Stability against breakup of ⁹Be π⁻ μ⁻ μ⁻

Four point charges move in continuous three-dimensional space, with H = Σ pᵢ²/2mᵢ + Σᵢ<ⱼ qᵢqⱼ/rᵢⱼ and ħ = 1. Particles 1 to 4 are ⁹Be, π⁻, μ⁻, μ⁻, with charges +4, −1, −1, −1 and masses 79.43, 1.321, 1, 1 in muon masses, so that energies are in muonic hartree. Only Coulomb forces act, and nothing decays. E is the bottom of the spectrum, at zero total momentum, with identical particles symmetric in space. Labels such as 12 name groups of particles. Is there a bound state, and by how much?

All bounds are rounded outwards (lower ones down, upper ones up). Percentages come from the printed numbers and, except the first trial function's, are rounded down.

By the HVZ theorem the continuum starts at the lowest breakup into two fragments. A trial energy proves binding only against lower bounds on those. A fragment with no attraction counts as 0, and a pair with attraction −g/r and ν = 1/mᵢ + 1/mⱼ has −g²/(2ν). Triples are bounded below by a verified local energy (Barta) or by their pairs. Upper bounds come from Gaussians or from their own breakups. Rounded outwards:
12 (⁹Be π⁻): g = 4, ν = 1/79.43 + 1/1.321, energy [−10.3952, −10.3951]
13 (⁹Be μ⁻), 14: g = 4, ν = 1/79.43 + 1, energy [−7.9006, −7.9005]
123 (⁹Be π⁻ μ⁻), 124: [−15.7008, −15.6759], at least 50% below its pair 12
134 (⁹Be μ⁻ μ⁻): [−13.5029, −13.4809], at least 70% below its pair 13

The breakups, up to symmetry, are:
fragments | their charges | energy
123 + 4 | +2, −1 | [−15.7008, −15.6759]
134 + 2 | +2, −1 | [−13.5029, −13.4809]
12 + 34 | +3, −2 | [−10.3952, −10.3951]
13 + 24 | +3, −2 | [−7.9006, −7.9005]
234 + 1 | −3, +4 | 0
The lowest is 123 + 4. If the lowest breakup has oppositely charged fragments, their 1/r tail binds them. Here every breakup is of that type. So the system is bound whatever a trial function gives.

A first trial function is exp(−Σ aᵢⱼrᵢⱼ²), with a₁₂ = 6.6, a₁₃ = a₁₄ = 2.5 and the rest zero. Its kinetic energy is (3/2)Σaν ≈ (3/2)(6.6 × 0.7696 + 2 × 2.5 × 1.013) ≈ 15.22. Each ⟨1/r⟩ is √(8/(πΩ)), where Ω is the pair's resistance in a network of conductances aᵢⱼ: Ω₁₂ = 0.1515, Ω₁₃ = Ω₁₄ = 0.4000, Ω₂₃ = Ω₂₄ = 0.5515, Ω₃₄ = 0.8000. The potential energy is −4 × 4.100 − 8 × 2.523 + 2 × 2.149 + 1.784 ≈ −30.50. The total, about −15.28, is 2.7% short of −15.7008.

Sums of such Gaussians, symmetrized and with every aᵢⱼ locally optimized as a random search adds terms, under a growing cap on their widths, give in ball arithmetic the upper bounds U. Margins are relative, and rounded down.
Gaussians | U | margin below −15.7008 | below −15.6759 (no proof) | seconds
1 | −16.13 | 2.73% | 2.89% | 0.02
3 | −18.29 | 16.4% | 16.6% | 0.07
8 | −18.87 | 20.1% | 20.3% | 0.2
20 | −18.9872 | 20.9% | 21.1% | 0.9
60 | −19.0062 | 21.0% | 21.2% | 2.6
200 | −19.0072 | 21.0% | 21.2% | 13

U first passes −15.7008 with one Gaussian. The system is bound, by at least 3.30. A separate splitting of H into triples gives E ≥ −19.133, so the binding energy is at most 3.46.

In the last trial state (⟨1/r⟩ is rounded so as to raise the energy, and ⟨r⟩ is uncertified):
pairs | qᵢqⱼ | ⟨1/r⟩ | ⟨r⟩ | ⟨r⟩ of the pair alone
12 | −4 | 4.6977 | 0.329 | 0.289
13, 14 | −4 | 3.1895 | 0.493 | 0.380
23, 24 | +1 | 2.2201 | 0.623 | –
34 | +1 | 1.8522 | 0.740 | –